H₄³⁺ as an even chain: a lower bound from the local energy, built term by term

An electron moves around these fixed nuclei, with positions (x, y, z) in bohr:
  1: charge 1 at (0, 0, −1.5)
  2: charge 1 at (0, 0, −0.5)
  3: charge 1 at (0, 0, 0.5)
  4: charge 1 at (0, 0, 1.5)
E is the ground-state energy. In atomic units, without the constant repulsion between the nuclei, H = −∇²/2 + V, where V is the sum over the nuclei of −(charge)/(distance from the nucleus). Write Δ for ∇².
A variational calculation with many Gaussians gives E ≈ −2.8511 (computed). The task is to prove a lower bound without a basis set.

Terms that are alike share a coefficient, and are written as sums:
  Σ is over all the nuclei
  Σ_A is over nuclei 1 and 4
  Σ_B is over nuclei 2 and 3
  Σ_K is over the pairs (1, 2) and (4, 3), 1.0 apart
  Σ_L is over the pair (2, 3), 1.0 apart
Inside a sum, a is the electron's distance from the first nucleus and b from the second. So |∇a| = 1 and Δa = 2/a, and c = ∇a·∇b is the cosine of the angle between the directions to the two nuclei. Also r² = x² + y² + z².

The local energy of φ = exp(−S) is
  W = Hφ/φ = V + ΔS/2 − |∇S|²/2.
For any state ψ, integration by parts gives ⟨ψ|H − W|ψ⟩ = ∫|∇ψ − ψ∇φ/φ|²/2 ≥ 0, so E ≥ inf W (Barta's inequality). Here S must be finite inside the region. It may have cusps, but no kink across a surface, which would add a delta function to W. W is concave in the coefficients of S, so optimizing them is a convex problem with one constraint for each configuration, and only a few constraints are active. Adding a multiple of f to S changes W at the rate Δf/2 − ∇S·∇f. It can raise the best bound by at most its coefficient times the sum of these rates, weighted by the active constraints' Lagrange multipliers. Limits are for ε → 0⁺. Where W diverges, the constraint is that its leading coefficient is not negative, and the rates are those of that coefficient. The rates use the printed coefficients. Multipliers and optimized values are only computed. The multipliers add up to 1, apart from those where W diverges, and negligible ones are left out. “Proved” means that W ≥ the bound was verified for all configurations by interval arithmetic on boxes, with 1/r as a coordinate far away, and with each pole bounded through its coefficient. Proved bounds are rounded down, and the gaps and their percentages come from the bounds and E as printed.

Start with S = α Σ_A(a) + β Σ_B(a), a product of orbitals on all the nuclei. W's poles at the nuclei must not be negative, so α ≥ 1 and β ≥ 1. But far away all the ∇a are parallel, so |∇S|² tends to at least 16, and the best bound is only −8. S needs each cusp only near its own nucleus.

Each new term comes from a scan of simple ones, with additive constants sized from the variational calculation. Every candidate in turn is added, with all the coefficients roughly optimized, and one is picked by how close its bound comes to the computed E, with a penalty for a long formula. The other candidates shown are sampled afterwards, favouring those that gain, but leaving out any that beat it or nearly tie. Pairs of the candidates shown are tried too, though some may be skipped. A pair is kept only if it looks clearly better than those tried that include the term picked and have no tiny coefficient. The search also tries dropping a term that it added earlier, or changing any additive constant in it. These tries are reported only when they are adopted.

Round 1. About 120 candidates are tried for a term γf, including these:
  f = ln(2 Σ_A(exp(−1.2a)) + Σ_B(exp(−1.2a))).
  f = Σ_K((a − b)³), Δf = Σ_K(−6a²/b + 30a + 6b²/a − 30b − 12ac + 12bc).
  f = ln(0.7 Σ_A(exp(−1.2a)) + Σ_B(exp(−1.2a))).
  f = Σ_K(ln(a² + b²)), Δf = Σ_K(12/(a² + b²) − 4a²/(a² + b²)² − 4b²/(a² + b²)² − 8abc/(a² + b²)²).
  f = Σ_A(ln(1 + a)), Δf = Σ_A(2/(a(1 + a)) − 1/(1 + a)²).
With all the coefficients optimized again:
  f | best γ | bound
  ln(2 Σ_A(exp(−1.2a)) + Σ_B(exp(−1.2a))) | −1.1 | −3.00
  Σ_K((a − b)³) | no gain (meaning under about 1% of what is left to gain)
  ln(0.7 Σ_A(exp(−1.2a)) + Σ_B(exp(−1.2a))) | −1.1 | −2.90
  Σ_K(ln(a² + b²)) | no gain
  Σ_A(ln(1 + a)) | 4.6 | −3.48
Keep ln(0.7 Σ_A(exp(−1.2a)) + Σ_B(exp(−1.2a))), so that S = α Σ_A(a) + β Σ_B(a) + γ ln(0.7 Σ_A(exp(−1.2a)) + Σ_B(exp(−1.2a))).
With γ = −1.15, β = 0.14 and α = 0.24, E ≥ −2.905 is proved, which leaves a gap of 0.054 to the computed E.
At the optimum, the active constraints are:
  (1) (0.5, 0, 0.5), 0.50 from nucleus 3: multiplier 0.83
  (2) (0, 0, 2), 0.50 from nucleus 4: multiplier 0.17

Round 2. About 100 candidates are tried for a term δf, including these:
  f = Σ_L(1/(1 + ab)), Δf = Σ_L(−2a/(b(1 + ab)²) − 2b/(a(1 + ab)²) − 2c/(1 + ab)² + 2a²/(1 + ab)³ + 2b²/(1 + ab)³ + 4abc/(1 + ab)³).
  f = Σ_A(ln(0.2 + a²)), Δf = Σ_A(6/(0.2 + a²) − 4a²/(0.2 + a²)²).
  f = Σ_B(ln(1 + a)), Δf = Σ_B(2/(a(1 + a)) − 1/(1 + a)²).
  f = Σ_B(a²/(3 + a)), Δf = Σ_B(6/(3 + a) − 6a/(3 + a)² + 2a²/(3 + a)³).
  f = ln(Σ(a)), for which, with m for the sum, ∇m = Σ((1)∇a), Δm = Σ(2/a) and Δf = Δm/m − |∇m|²/m².
  f = Σ_B(1/(0.2 + a²)), Δf = Σ_B(8a²/(0.2 + a²)³ − 6/(0.2 + a²)²).
With all the coefficients optimized again:
  f | rates at (1), (2) | weighted sum | best δ | bound
  Σ_L(1/(1 + ab)) | 0.052, 0.38 | 0.11 | 0.10 | −2.896
  Σ_A(ln(0.2 + a²)) | 0.024, −1.7 | −0.27 | −0.061 | −2.894
  Σ_B(ln(1 + a)) | 0.091, −1.2 | −0.13 | −0.31 | −2.877
  Σ_B(a²/(3 + a)) | 0.51, −1.9 | 0.10 | 0.24 | −2.885
  ln(Σ(a)) | 0.099, −0.78 | −0.050 | −0.27 | −2.895
  Σ_B(1/(0.2 + a²)) | 4.1, 1.5 | 3.7 | 0.0039 | −2.895
Keep Σ_B(ln(1 + a)), so that S = α Σ_A(a) + β Σ_B(a) + γ ln(0.7 Σ_A(exp(−1.2a)) + Σ_B(exp(−1.2a))) + δ Σ_B(ln(1 + a)).
With δ = −0.3, γ = −1.34, β = 0.281 and α = 0.092, E ≥ −2.878 is proved, which leaves a gap of 0.027.
At the optimum, the active constraints are:
  (1) (0.52, 0, 0.74), 0.57 from nucleus 3: multiplier 0.75
  (2) (0, 0, 2.4), 0.90 from nucleus 4: multiplier 0.15
  (3) (0, 0, 0), 0.50 from nuclei 2 and 3: multiplier 0.1
  (4) (ε, 0, 0.5), on nucleus 3: εW → β − 0.762γ + δ − 1 (to three digits), multiplier 0.12

Round 3. About 90 candidates are tried for a term ηf, including these:
  f = Σ_A(a²/(1 + a)), Δf = Σ_A(6/(1 + a) − 6a/(1 + a)² + 2a²/(1 + a)³).
  f = Σ_A(ln(0.3 + a)), Δf = Σ_A(2/(a(0.3 + a)) − 1/(0.3 + a)²).
  f = Σ_A(√(0.2 + a²)), Δf = Σ_A(3/√(0.2 + a²) − a²/((0.2 + a²)√(0.2 + a²))).
  f = Σ_L(ln(2 + ab)), Δf = Σ_L(2a/(b(2 + ab)) + 2b/(a(2 + ab)) + 2c/(2 + ab) − a²/(2 + ab)² − b²/(2 + ab)² − 2abc/(2 + ab)²).
  f = Σ_L(ln(2 + (a − b)²)), Δf = Σ_L(4(a − b)/(a(2 + (a − b)²)) − 4(a − b)/(b(2 + (a − b)²)) + 4(1 − c)/(2 + (a − b)²) + 8(a − b)²(c − 1)/(2 + (a − b)²)²).
  f = Σ_L(ab/(0.3 + a + b)), Δf = Σ_L(2a/(b(0.3 + a + b)) + 2b/(a(0.3 + a + b)) + 2c/(0.3 + a + b) − 2a(2 + c)/(0.3 + a + b)² − 2b(2 + c)/(0.3 + a + b)² + 4ab(1 + c)/(0.3 + a + b)³).
The rates are left out, because not all their weighted sums are reliable.
With all the coefficients optimized again:
  f | best η | bound
  Σ_A(a²/(1 + a)) | 0.15 | −2.8740
  Σ_A(ln(0.3 + a)) | −0.042 | −2.8744
  Σ_A(√(0.2 + a²)) | 0.11 | −2.8730
  Σ_L(ln(2 + ab)) | no gain
  Σ_L(ln(2 + (a − b)²)) | no gain
  Σ_L(ab/(0.3 + a + b)) | no gain
Keep Σ_A(√(0.2 + a²)), so that S = α Σ_A(a) + β Σ_B(a) + γ ln(0.7 Σ_A(exp(−1.2a)) + Σ_B(exp(−1.2a))) + δ Σ_B(ln(1 + a)) + η Σ_A(√(0.2 + a²)).
With η = 0.1, δ = −0.26, γ = −1.31, β = 0.263 and α = 0.019, E ≥ −2.874 is proved, which leaves a gap of 0.023.
At the optimum, the active constraints are:
  (1) (0.8, 0, 0), 0.94 from nuclei 2 and 3: multiplier 0.61
  (2) (0, 0, 0.76), 0.26 from nucleus 3: multiplier 0.24
  (3) (0, 0, 2.5), 1.0 from nucleus 4: multiplier 0.11
  (4) (0.4, 0, 0.7), 0.45 from nucleus 3: multiplier 0.04
  (5) (ε, 0, 1.5), on nucleus 4: εW → α − 0.756γ − 1 (to three digits), multiplier 0.004

Round 4. About 80 candidates are tried for a term ζf, including these:
  f = ln(2 Σ_A(exp(−2a)) + Σ_B(exp(−2a))).
  f = ln(Σ(1/(0.3 + a²))), for which, with m for the sum, ∇m = Σ((−2a/(0.3 + a²)²)∇a), Δm = Σ(8a²/(0.3 + a²)³ − 6/(0.3 + a²)²) and Δf = Δm/m − |∇m|²/m².
  f = Σ_K(ln(a² + b²)).
  f = ln(Σ(1/(3 + a²))), for which, with m for the sum, ∇m = Σ((−2a/(3 + a²)²)∇a), Δm = Σ(8a²/(3 + a²)³ − 6/(3 + a²)²) and Δf = Δm/m − |∇m|²/m².
  f = Σ_L(ab/(a + b)), Δf = Σ_L(2a/(b(a + b)) + 2b/(a(a + b)) + 2c/(a + b) − 2a(2 + c)/(a + b)² − 2b(2 + c)/(a + b)² + 4ab(1 + c)/(a + b)³).
  f = Σ_L(ln(2 + ab)).
With all the coefficients optimized again:
  f | rates at (1), (2), (3), (4), (5) | weighted sum | best ζ | bound
  ln(2 Σ_A(exp(−2a)) + Σ_B(exp(−2a))) | 1.3, −2.8, 2.4, −0.52, −1.9 | 0.36 | 0.082 | −2.8675
  ln(Σ(1/(0.3 + a²))) | 1.13, −3.27, 2.05, −0.654, 0 | 0.10 | no gain
  Σ_K(ln(a² + b²)) | −1.3, 9.4, −3.3, 2.2, 0 | 1.2 | 0.0018 | −2.8724
  ln(Σ(1/(3 + a²))) | 0.088, −0.48, 0.72, −0.26, 0 | 0.0073 | no gain
  Σ_L(ab/(a + b)) | −0.27, 1.6, −0.91, 0.26, 0 | 0.13 | 0.0057 | −2.8726
  Σ_L(ln(2 + ab)) | −0.16, 1.7, −1.2, 0.47, 0 | 0.20 | 0.016 | −2.8713
Keep ln(2 Σ_A(exp(−2a)) + Σ_B(exp(−2a))), so that S = α Σ_A(a) + β Σ_B(a) + γ ln(0.7 Σ_A(exp(−1.2a)) + Σ_B(exp(−1.2a))) + δ Σ_B(ln(1 + a)) + η Σ_A(√(0.2 + a²)) + ζ ln(2 Σ_A(exp(−2a)) + Σ_B(exp(−2a))).
With ζ = 0.08, η = 0.11, δ = −0.22, γ = −1.482, β = 0.203 and α = 0.028, E ≥ −2.868 is proved, which leaves a gap of 0.017.
At the optimum, the active constraints are:
  (1) (0.72, 0, 0.81), 0.78 from nucleus 3: multiplier 0.85
  (2) (0.31, 0, 0.15), 0.47 from nucleus 3: multiplier 0.15
  (3) (ε, 0, 0.5), on nucleus 3: εW → β − 0.762γ + δ − 1.39ζ − 1 (to three digits), multiplier 0.35
  (4) (ε, 0, 1.5), on nucleus 4: εW → α − 0.756γ − 1.85ζ − 1 (to three digits), multiplier 0.054

Round 5. Try other constants in the term Σ_A(√(0.2 + a²)), written as Σ_A(√(k + a²)):
  k = 0.1: −2.8700
  k = 0.5: −2.8623
  k = 1: −2.8598
Keep k = 1, so that S = α Σ_A(a) + β Σ_B(a) + γ ln(0.7 Σ_A(exp(−1.2a)) + Σ_B(exp(−1.2a))) + δ Σ_B(ln(1 + a)) + η Σ_A(√(1 + a²)) + ζ ln(2 Σ_A(exp(−2a)) + Σ_B(exp(−2a))).
With ζ = 0.09, η = 0.14, δ = −0.16, γ = −1.472, β = 0.164 and α = 0.0554, E ≥ −2.8601 is proved, which leaves a gap of 0.0090.
At the optimum, the active constraints are:
  (1) (0.44, 0, 0.46), 0.44 from nucleus 3: multiplier 0.57
  (2) (0.38, 0, 1.01), 0.62 from nucleus 4: multiplier 0.25
  (3) (0, 0, 2.8), 1.3 from nucleus 4: multiplier 0.18
  (4) (ε, 0, 0.5), on nucleus 3: εW → β − 0.762γ + δ − 1.39ζ − 1 (to three digits), multiplier 0.0042

Round 6. About 80 candidates are tried for a term κf, including these:
  f = 1/Σ(a), for which, with m for the sum, ∇m = Σ((1)∇a), Δm = Σ(2/a) and Δf = 2|∇m|²/m³ − Δm/m².
  f = z²/√(0.2 + r²), Δf = −7z²/((0.2 + r²)√(0.2 + r²)) + 3r²z²/((0.2 + r²)²√(0.2 + r²)) + 2/√(0.2 + r²).
  f = Σ_L((a − b)²), Δf = Σ_L(12 − 4a/b − 4b/a − 4c).
  f = Σ_A(ln(2 + a²)), Δf = Σ_A(6/(2 + a²) − 4a²/(2 + a²)²).
  f = Σ_K(ln(a + b)), Δf = Σ_K(2/(a(a + b)) + 2/(b(a + b)) − 2(1 + c)/(a + b)²).
With all the coefficients optimized again:
  f | rates at (1), (2), (3), (4) | weighted sum | best κ | bound
  1/Σ(a) | −0.030, 0.0057, 0.067, −0.062 | −0.0039 | −0.042 | −2.8597
  z²/√(0.2 + r²) | 0.15, −1.2, −2.6, 0 | −0.68 | −0.0036 | −2.8581
  Σ_L((a − b)²) | 0.31, −1.2, −0.26, −2.0 | −0.18 | −0.0020 | −2.8596
  Σ_A(ln(2 + a²)) | 0.406, 0.741, −1.84, 0 | 0.085 | 0.018 | −2.8587
  Σ_K(ln(a + b)) | 0.25, 0.75, −1.6, 1.0 | 0.046 | 0.0045 | −2.8597
Keep z²/√(0.2 + r²), so that S = α Σ_A(a) + β Σ_B(a) + γ ln(0.7 Σ_A(exp(−1.2a)) + Σ_B(exp(−1.2a))) + δ Σ_B(ln(1 + a)) + η Σ_A(√(1 + a²)) + ζ ln(2 Σ_A(exp(−2a)) + Σ_B(exp(−2a))) + κz²/√(0.2 + r²).
With κ = −0.004, ζ = 0.08, η = 0.14, δ = −0.186, γ = −1.464, β = 0.1822 and α = 0.042, E ≥ −2.8585 is proved, which leaves a gap of 0.0074.

In all, S = 0.042 Σ_A(a) + 0.1822 Σ_B(a) − 1.464 ln(0.7 Σ_A(exp(−1.2a)) + Σ_B(exp(−1.2a))) − 0.186 Σ_B(ln(1 + a)) + 0.14 Σ_A(√(1 + a²)) + 0.08 ln(2 Σ_A(exp(−2a)) + Σ_B(exp(−2a))) − 0.004z²/√(0.2 + r²)
gives E ≥ −2.8585. The gap is 0.26% of the binding energy, −E.